Casimir bounds for Cr₁₀ as a 10-site fragment of the body-centred cubic lattice

All 10 sites are Cr³⁺ (s = 3/2). H = Σ J Sᵢ·Sⱼ over 17 bonds (model values, cm⁻¹):
J = 16 on 2–7, 4–6, 4–9, 5–7
J = 12 on 1–4, 2–6, 5–9, 7–10
J = 10 on 1–2, 1–3, 1–5, 3–7, 4–7, 4–8, 6–10, 8–10, 9–10
Bound E₀, the lowest of its 1,048,576 energies, by splitting H into solvable pieces.

Bounds are rounded outwards (lower ones down, upper ones up). Gaps, the slack and its shares come from the printed numbers.

If H is a sum of pieces, E₀ is at least the sum of their lowest eigenvalues. S(A) sums the spins on the sites A, so S(A)² = Σ s(s+1) + 2Σ Sᵢ·Sⱼ. Two such spins of sizes a and b, coupled to c (written a ⊗ b → c), have S(A)·S(B) = [c(c+1) − a(a+1) − b(b+1)]/2. Images are under the 4 symmetries generated by (2 5)(6 9) and (1 10)(2 6)(3 8)(4 7)(5 9).

Minimizing each bond, E₀ ≥ −9×10×(3/2)×(3/2 + 1) − 4×12×(3/2)×(3/2 + 1) − 4×16×(3/2)×(3/2 + 1) = −757.5. That would need S₄·S(1,6,7,8,9) = −5×3.75 = −18.75, below its minimum −12.75.

A star is a site with some of its neighbours. A linear program shares the couplings among stars:
  5 S₄·S(1,6,7,8,9) ≥ −5×(3/2)×(15/2 + 1) = −63.75; likewise S₇·S(2,3,4,5,10)
  2 S₁·S(2,3,4,5) ≥ −2×(3/2)×(6 + 1) = −21; likewise S₁₀·S(6,7,8,9)
  5 S₄·S(1,6,8,9) ≥ −5×(3/2)×(6 + 1) = −52.5; likewise S₇·S(2,3,5,10)
  8 S₁·S(2,3,5) ≥ −8×(3/2)×(9/2 + 1) = −66; likewise S₁₀·S(6,8,9)
  6 S₂·S(6,7) ≥ −6×(3/2)×(3 + 1) = −36; likewise S₅·S(7,9), S₆·S(2,4) and S₉·S(4,5)
Pairs in several pieces get their full J: 8 + 2 = 10 on 1–2, 1–3; 2×5 + 2 = 12 on 1–4; 2×6 = 12 on 2–6; 6 + 2×5 = 16 on 2–7; 2×5 = 10 on 3–7, 4–7 (and pairs equivalent by symmetry). So E₀ ≥ −2×63.75 − 2×21 − 2×52.5 − 2×66 − 4×36 = −550.5. Bicliques such as S(1,7)·S(2,3,4,5) gain nothing.

Any state's mean energy bounds E₀ from above. A collinear state with 2, 3, 4, 5, 10 down satisfies every bond and gives −4×36 − 4×27 − 9×22.5 = −454.5. In a coupled state Sᵢ acts as gᵢS(A) (projection theorem), with g = 1 at first. Joining A to B adds the energy K times the product S(A)·S(B), where K = Σ J gᵢgⱼ over the bonds between them:
  Align S(2,3,4,5) to 6: g = 1/4.
  Align S(6,7,8,9) to 6: g = 1/4.
  S(6,7,8,9) with S₁₀, 6 ⊗ 3/2 → 9/2: product (24.75 − 42 − 3.75)/2 = −10.5, K = 3×10×(1/4) + 12×(1/4) = 10.5, energy −110.25; g scales by (42 − 10.5)/24.75 = 14/11 and −3/11.
  S₁ with S(6…10), 3/2 ⊗ 9/2 → 6: product (42 − 3.75 − 24.75)/2 = 6.75, K = 0, energy 0; g scales by (3.75 + 6.75)/42 = 1/4 and 3/4.
  S(1,6…10) with S(2,3,4,5), 6 ⊗ 6 → 0: product (0 − 42 − 42)/2 = −42, K = 3×10×(1/4)×(1/4) + 12×(1/4)×(1/4) + 2×12×(21/88)×(1/4) + 4×16×(21/88)×(1/4) + 3×10×(21/88)×(1/4) = 1701/176, energy −35721/88.
So E₀ ≤ −110.25 − 35721/88 = −45423/88, with S = 0.

method | certified E₀ | relative gap to −525.24
17 bonds | ≥ −757.50 | 44%
+ 92 stars | ≥ −550.50 | 4.8%
+ 32 bicliques | ≥ −550.50 | 4.8%
+ mixtures of S(A)², S(B)², S(A)·S(B) (0.3 s) | ≥ −550.50 | 4.8%
SDP, ⟨O†O⟩ ≥ 0 for O linear in the spins (18 moments, <0.1 s) | ≥ −757.51 | 44%
SDP, O quadratic (336 moments, 0.2 s) | ≥ −525.86 | 0.12%
collinear | ≤ −454.50 | 13%
coupled | ≤ −516.17 | 1.7%
matrix-product state (80 multiplets kept, S = 0, 0.8 s) | ≤ −525.24 | 0

Uncertified ⟨Sᵢ·Sⱼ⟩, averaged over images, in the matrix-product state (coupled state in brackets): −2.56 (−2.63) on 1–2, −2.81 (−2.63) on 1–3, −2.41 (−2.63) on 1–4, −2.75 (−2.51) on 2–6, −2.63 (−2.51) on 2–7, −2.56 (−2.51) on 3–7, −2.31 (−2.51) on 4–7. The last split's slack, −525.24 + 550.5 = 25.26, divides among its pieces by how far their means in that state (from unrounded correlations) exceed their minima:
piece | mean | minimum | share with images
6 S₂·S(6,7) | −32.32 | −36 | 58%
8 S₁·S(2,3,5) | −63.35 | −66 | 21%
5 S₄·S(1,6,8,9) | −51.2 | −52.5 | 10%
5 S₄·S(1,6,7,8,9) | −62.76 | −63.75 | 8%
2 S₁·S(2,3,4,5) | −20.67 | −21 | 3%